Building a superpotential for a Coulomb potential with an exponential well, one function at a time

In the continuum in three dimensions, H = −½∇² + V(r) in atomic units, with V(r) = −1/r − 8e^(−r). Bound the lowest level E with ℓ = 0 and with ℓ = 1 by factorizing H. Errors are relative to the binding energy.

Bounds are rounded outwards (lower ones down, upper ones up). Errors come from the printed numbers, unless stated otherwise.

For ℓ = 0 and any φ(r), let A = d/dr − 1/r + φ. On reduced radial functions H = ½A†A + L, where L = V + ½(φ′ + 2φ/r − φ²), so E ≥ inf L (Barta), as A†A ≥ 0. If the solution of Au = 0 has a finite norm and energy, it gives the upper bound ⟨L⟩. Maximizing inf L is a convex problem. Of 27 candidate terms, each step adds the one that does best and can be rounded and proved in interval arithmetic, with near ties going to the shorter formula. A few of the others, picked by rank, are compared with it, using unrounded and uncertified optima. The tables give each step's bounds, L at a few radii, and the time to round and prove the lower bound. Errors are measured from the middle of the node count's interval.

1. Alone, a constant leaves an error of 17%. Using 1/(2 + r) instead would make it 1.6 times as large, and using e^(−0.5r) instead would make it 1.8 times as large. With φ = 2, L = 1/r − 2 − 8e^(−r) ≥ −4.88, tightest at r ≈ 0.44. Here u = r exp(−2r).
2. Adding r e^(−0.5r) removes 96% of the error. That gain would be 92% as large with r e^(−0.25r²), 88% with e^(−2r) and under 1% with 1/r. With φ = 1.13 + 2.234r e^(−0.5r), L = 0.13/r − 0.63845 + 3.351e^(−0.5r) − 3.08292r e^(−0.5r) − 8e^(−r) − 2.495378r²e^(−r) ≥ −4.214, tightest at r ≈ 0.34 and 1.2. Here u = r exp(−1.13r + 8.936e^(−0.5r) + 4.468r e^(−0.5r)).
3. Adding 1/(0.5 + r) removes 81% of the error. That gain would be 99% as large with r/(0.25 + r²), 80% with r/√(0.25 + r²) and under 1% with 1/r. With φ = 1.61 + 1.753r e^(−0.5r) − 0.305/(0.5 + r), L = 0.61/r − 1.29605 − 0.305/(r(0.5 + r)) + 0.49105/(0.5 + r) + 2.6295e^(−0.5r) − 3.26058r e^(−0.5r) + 0.1059875/(0.5 + r)² + 0.534665r e^(−0.5r)/(0.5 + r) − 8e^(−r) − 1.5365045r²e^(−r) ≥ −4.19, tightest at r ≈ 0.35 and 0.98.
4. Adding r e^(−0.25r²) removes 79% of the error. That gain would be 48% as large with e^(−5r). With φ = 1.385 + 2.55r e^(−0.5r) − 0.1924/(0.5 + r) − 0.4207r e^(−0.25r²), φ′ = 1.275(2 − r)e^(−0.5r) + 0.7696/(1 + 2r)² + 0.21035(r² − 2)e^(−0.25r²) and L ≥ −4.1856, tightest at r ≈ 0.24 and 0.79.
5. Adding e^(−5r) removes 69% of the error. That gain would be 65% as large with r/√(1 + r²). With φ = 0.08 + 4.114r e^(−0.5r) + 0.6638/(0.5 + r) − 0.6916r e^(−0.25r²) − 0.4006e^(−5r), φ′ = 2.057(2 − r)e^(−0.5r) − 2.6552/(1 + 2r)² + 0.3458(r² − 2)e^(−0.25r²) + 2.003e^(−5r) and L ≥ −4.18478, tightest at r ≈ 0.45 and 0.83.

A validated node count gives −4.18441123 < E < −4.18441122.
step | lower | error | upper | error | L(0.09) | L(0.32) | L(0.61) | L(1) | L(2) | time
1 | −4.88 | 17% | −4.095 | 2.1% | 1.80 | −4.68 | −4.71 | −3.94 | −2.58 | 6 ms
2 | −4.214 | 0.71% | −4.18414 | 0.0065% | −3.586 | −4.212 | −4.193 | −4.207 | −4.043 | 30 ms
3 | −4.19 | 0.13% | −4.184334 | 0.0018% | −4.1370 | −4.1897 | −4.1868 | −4.1898 | −4.027 | 80 ms
4 | −4.1856 | 0.028% | −4.18441068 | 0.000013% | −4.1772 | −4.1850 | −4.1848 | −4.1844 | −4.1845 | 0.1 s
5 | −4.18478 | 0.0088% | −4.1844086 | 0.000063% | −4.17936 | −4.18460 | −4.18471 | −4.18464 | −4.17674 | 0.2 s

Refitting without one term multiplies the final unrounded error by 1.0 (a constant), 25 (r e^(−0.5r)), 2.6 (1/(0.5 + r)), 9.8 (r e^(−0.25r²)) and 3.1 (e^(−5r)). At step 5 the dual optimum (uncertified), the lowest-energy distribution that these terms can't rule out, puts probabilities 0.115, 0.347, 0.501 and 0.037 at r ≈ 0.165, 0.441, 0.842 and 1.61. Its ⟨r⟩ ≈ 0.653 and ⟨V⟩ ≈ −6.45 compare with the true 0.660 and −6.46.

For ℓ = 1, L = V + ½(φ′ + 4φ/r − φ²).

1. Alone, a constant leaves an error of 18%. Using 1/(5 + r) instead would make it 1.6 times as large, and using e^(−0.2r) instead would make it 1.7 times as large. With φ = 1.9, L = 2.8/r − 1.805 − 8e^(−r) ≥ −1.96, tightest at r ≈ 0.95. Here u = r² exp(−1.9r).
2. Adding r e^(−0.5r) removes 94% of the error. That gain would be 97% as large with r/(4 + r²). With φ = 0.66 + 1.903r e^(−0.5r), L = 0.32/r − 0.2178 + 4.7575e^(−0.5r) − 1.73173r e^(−0.5r) − 8e^(−r) − 1.8107045r²e^(−r) ≥ −1.679, tightest at r ≈ 0.59 and 1.4. Here u = r² exp(−0.66r + 7.612e^(−0.5r) + 3.806r e^(−0.5r)).
3. Adding r e^(−0.25r²) removes 57% of the error. That gain would be 90% as large with 1/(1 + r). With φ = 0.65 + 2.2r e^(−0.5r) − 0.2093r e^(−0.25r²), L = 0.3/r − 0.21125 + 5.5e^(−0.5r) − 1.98r e^(−0.5r) − 8e^(−r) − 2.42r²e^(−r) − 0.52325e^(−0.25r²) + 0.136045r e^(−0.25r²) + 0.052325r²e^(−0.25r²) + 0.46046r²e^(−0.25r(2 + r)) − 0.021903245r²e^(−0.5r²) ≥ −1.669, tightest at r ≈ 0.71 and 1.7.

A validated node count gives −1.661580 < E < −1.661579.
step | lower | error | upper | error | L(0.3) | L(0.76) | L(1.2) | L(1.8) | L(3) | time
1 | −1.96 | 18% | −1.632 | 1.8% | 1.60 | −1.86 | −1.88 | −1.57 | −1.27 | 7 ms
2 | −1.679 | 1.0% | −1.6599 | 0.10% | −1.551 | −1.674 | −1.676 | −1.665 | −1.418 | 30 ms
3 | −1.669 | 0.45% | −1.66128 | 0.018% | −1.511 | −1.6687 | −1.6660 | −1.6686 | −1.559 | 60 ms

At step 3 the dual optimum (uncertified), the lowest-energy distribution that these terms can't rule out, puts probabilities 0.48 and 0.52 at r ≈ 0.737 and 1.81. Its ⟨r⟩ ≈ 1.29 and ⟨V⟩ ≈ −3.46 compare with the true 1.27 and −3.46.

These factorizations alone put the excitation energy between 2.5154 and 2.5235.